Two electrons in an elliptic quantum dot in a magnetic field

Two electrons in a trap with frequencies 1 and 1.5, and a magnetic field of cyclotron frequency 1.5, have the relative Hamiltonian H = p² + ¼[1.5625x² + 2.8125y²] − 0.75L + λ/r on ℝ², in oscillator units, with λ = 4 and L the angular momentum. E₁ ≤ E₂ ≤ … are its singlet levels that are even under inversion.

Bounds, including ρ, are rounded outwards (lower ones down, upper ones up), and the starting bound on E₈ is lowered by a further 0.001. Gaps come from the printed numbers.

At λ = 0 the modes have frequencies ½[√(2.5² + 1.5²) ∓ √(0.5² + 1.5²)], so the levels 0.6671686(i + ½) + 2.2483074(j + ½), with i + j even, begin with 1.4577 at (0, 0), 2.7921 at (2, 0), 4.1264 at (4, 0), 4.3732 at (1, 1), 5.4607 at (6, 0), 5.7076 at (3, 1), 5.9544 at (0, 2) and 6.7951 at (8, 0). The tangent 4/r ≥ 6/2.02 − 2r²/2.02³ takes 0.9706 off each squared trap frequency, leaving modes 0.1030 and 1.8837. So E₁ ≥ 3.963 from 2.9703 + 0.5 × 0.1030 + 0.5 × 1.8837 and E₂ ≥ 4.169 from 2.9703 + 2.5 × 0.1030 + 0.5 × 1.8837.

Trial functions are rᵏ exp(ilθ) exp(−0.35r²), with θ the angle from the x axis and |l| ≤ k ≤ D, where the two lowest powers of l = 0 enter only as 1 + λr to keep ⟨H²⟩ finite. H sends rᵏ to (l² − k²)rᵏ⁻² + λrᵏ⁻¹ + (1.4k + 1.4 − 0.75l)rᵏ + (0.213125 − 0.3125 cos²θ)rᵏ⁺², and between l = −2, 0 and 2, cos²θ has diagonal 1/2, 1/2, 1/2 and couplings 1/4 and 1/4.

Levels rise with λ, and if Eₙ₊₁ ≥ ρ, a state with mean η < ρ and variance σ² proves Eₙ ≥ η − σ²/(ρ − η). So start from E₈ ≥ 6.794, and raise λ while the Ritz value of E₇ (D = 28) stays under that.
λ | Ritz values just below η | η − σ²/(ρ − η) | from here on
1.3 | 4.67, 5.55, 5.91, 6.43 | 6.7412 − (5.2×10⁻¹⁵)/(6.794 − 6.7412) | E₇ ≥ 6.741
1.7 | 3.81, 4.83, 5.84, 6.04 | 6.6501 − (2.1×10⁻¹⁴)/(6.741 − 6.6501) | E₆ ≥ 6.65
2.9 | 4.05, 4.58, 5.33, 6.45 | 6.5877 − (2.4×10⁻¹⁵)/(6.65 − 6.5877) | E₅ ≥ 6.587
3.2 | 4.22, 4.77, 5.45 | 6.5511 − (3.2×10⁻¹²)/(6.587 − 6.5511) | E₄ ≥ 6.551

At λ = 4, take ρ = 6.551. On the lowest three Ritz vectors, each negative eigenvalue μ of H − ρ against (H − ρ)² gives one of Lehmann's lower bounds ρ + 1/μ, from E₃ down. E₁'s gap is relative to its Coulomb shift 3.17.
D | functions | E₃ | E₂ | E₁ | σ² for E₁ | gap | time
4 | 12 | [5.40, 6.14] | [5.03, 5.30] | [4.565, 4.649] | 0.050 | 2.6% | 9 ms
6 | 24 | [5.68, 5.86] | [5.244, 5.261] | [4.6235, 4.6275] | 0.0062 | 0.13% | 20 ms
8 | 40 | [5.759, 5.796] | [5.2529, 5.2550] | [4.62528, 4.62560] | 0.00058 | 0.010% | 20 ms
12 | 84 | [5.78586, 5.78637] | [5.254272, 5.254287] | [4.6254580, 4.6254594] | 2.5×10⁻⁶ | 4.4×10⁻⁵% | 50 ms
16 | 144 | [5.7862975, 5.7863001] | [5.254283962, 5.254284016] | [4.625459022, 4.625459026] | 6.4×10⁻⁹ | 1.3×10⁻⁷% | 80 ms
Neither 2.7921 nor 4.169 could have served as Temple's ρ for E₁. E₁'s trial state has weights 0.0036, 0.2826, 0.6019, 0.1025, 0.0087, 0.0005 in l = −2, 0, 2, 4, 6, 8, and under 0.0001 in each other l.